Young-diagram inequalities for the SU(3) chain of linear tetramers

For each n ∈ ℤ, the sites aₙ, bₙ, cₙ and dₙ have three states (colours), P swaps two sites, and

H = Σₙ [2 [P(aₙ, bₙ) + P(cₙ, dₙ)] + 4 P(bₙ, cₙ) + P(dₙ, aₙ₊₁)].

Bound the ground-state energy per cell, e, in exact rationals.

Bounds and percentage ranges are rounded outwards (lower ends down, upper ends up), but values after ≈ are rounded to the nearest. The gap and percentages come from the printed bounds.

Averaged over n, let x = ⟨P(aₙ, bₙ) + P(cₙ, dₙ)⟩/2, y = ⟨P(bₙ, cₙ)⟩ and z = ⟨P(dₙ, aₙ₊₁)⟩, so that e = 4x + 4y + z. A block here is two groups of sites, with one coupling inside each and one between them. The sum P(A) of all swaps in a group equals Σ(column − row) over the boxes of its Young diagram, which has at most three rows and is written by row lengths. The swaps across are P(A; B) = P(A ∪ B) − P(A) − P(B), and α⊗β → γ gives the diagrams of A, B and A ∪ B. A block's lowest level, averaged over its images under the lattice's symmetries, is a linear inequality on the means, and a linear program combines these.

Single bonds give x ≥ −1, y ≥ −1 and z ≥ −1, so e ≥ −4 − 4 − 1 = −9. Such blocks of three, four, five or six gain nothing in x, y and z alone.

Bring in the uncoupled p = ⟨P(aₙ, cₙ) + P(bₙ, dₙ)⟩/2, which must cancel in the end:
- 2P(a₁, c₁; b₁) − P(a₁, c₁) is least for [11]⊗[1] → [111], at 2(−3 + 1) − (−1) = −3, tied with [2]⊗[1] → [21], so 2x + 2y − p ≥ −3.
- P(a₁, d₁; b₁, c₁) is least for [11]⊗[2] → [211], at −2 + 1 − 1 = −2, tied with [2]⊗[11] → [211] and [2]⊗[2] → [22], so x + p ≥ −1.
Then e = (4/3)(2x + 2y − p) + (4/3)(x + p) + (4/3)y + z ≥ −4 − 4/3 − 4/3 − 1 = −23/3 ≈ −7.6667. An optimal point is x = −2/3, y = −1, z = −1, p = −1/3.

Bring in the uncoupled q = ⟨P(cₙ, aₙ₊₁) + P(dₙ, bₙ₊₁)⟩/2, which must cancel in the end:
- 2P(c₁, a₂; d₁) − P(c₁, a₂) is least for [11]⊗[1] → [111], at 2(−3 + 1) − (−1) = −3, tied with [2]⊗[1] → [21], so 2x + 2z − q ≥ −3.
- P(b₁, a₂; c₁, d₁) is least for [11]⊗[2] → [211], at −2 + 1 − 1 = −2, tied with [2]⊗[11] → [211] and [2]⊗[2] → [22], so y + z + p + q ≥ −2.
Then e = (11/9)(2x + 2y − p) + (1/3)(2x + 2z − q) + (8/9)(x + p) + (11/9)y + (1/3)(y + z + p + q) ≥ −11/3 − 1 − 8/9 − 11/9 − 2/3 = −67/9 ≈ −7.4444. An optimal point is x = −2/3, y = −1, z = −7/9, p = −1/3, q = 1/9.

All two-group blocks of up to six among seven consecutive sites (ordered a₁, b₁, c₁, d₁, a₂, …), with 15 unknowns, give e ≥ −96/13 ≈ −7.3846 from 7 inequalities, a separate certificate that is not printed. The uncoupled p and q were picked with hindsight, by trying subsets of the means in this program's certificate.

From above, take products of antisymmetrized blocks. A swap is −1 inside one, and between blocks its mean is the chance of equal colours. Periods of 1, 2 and 3 cells were searched.
- Single sites, repeated every cell: give colour 1 to a₁, c₁ and colour 2 to b₁, d₁. Then x = 0, y = 0 and z = 0, so e ≤ 0.
- Pairs, repeated every cell: antisymmetrize b₁c₁ in colours {1, 2} and d₁a₂ in colours {1, 3}. Then x = 1/4, y = −1 and z = −1, so e ≤ −4.
- Up to three sites, repeated every two cells: antisymmetrize a₁b₁c₁ in a singlet, d₁a₂ in colours {1, 2} and b₂c₂d₂ in a singlet. Then x = (−2×1 + 2×1/3)/4 = −1/3, y = −1 and z = (−1 + 1/3)/2 = −1/3, so e ≤ −17/3 ≈ −5.6667.

Numerically, weighted clusters of 9 sites certify e ≥ −6.838 (0.4 s for the best cluster tried), and a matrix-product state of bond dimension 32 certifies e ≤ −6.703 (3 s). The gap between the rational bounds −96/13 (from all two-group blocks) and −17/3 is 1.72, about 18% of the best upper bound's depth below the infinite-temperature energy of 3. By the numerical bounds, the rational lower bound's own error is 31 to 40% of that gap.

The matrix-product state has x = −0.6677, y = −0.9028, z = −0.4211, p = −0.2344 and q = 0.3237 (uncertified). Its excess over −67/9 is the sum of each inequality's slack times its multiplier:

inequality | slack | multiplier | product
2x + 2y − p ≥ −3 | 0.0934 | 11/9 | 0.1142
2x + 2z − q ≥ −3 | 0.4987 | 1/3 | 0.1662
x + p ≥ −1 | 0.0979 | 8/9 | 0.0870
y ≥ −1 | 0.0972 | 11/9 | 0.1188
y + z + p + q ≥ −2 | 0.7654 | 1/3 | 0.2551

These products, from the rounded means, add up to 0.7413.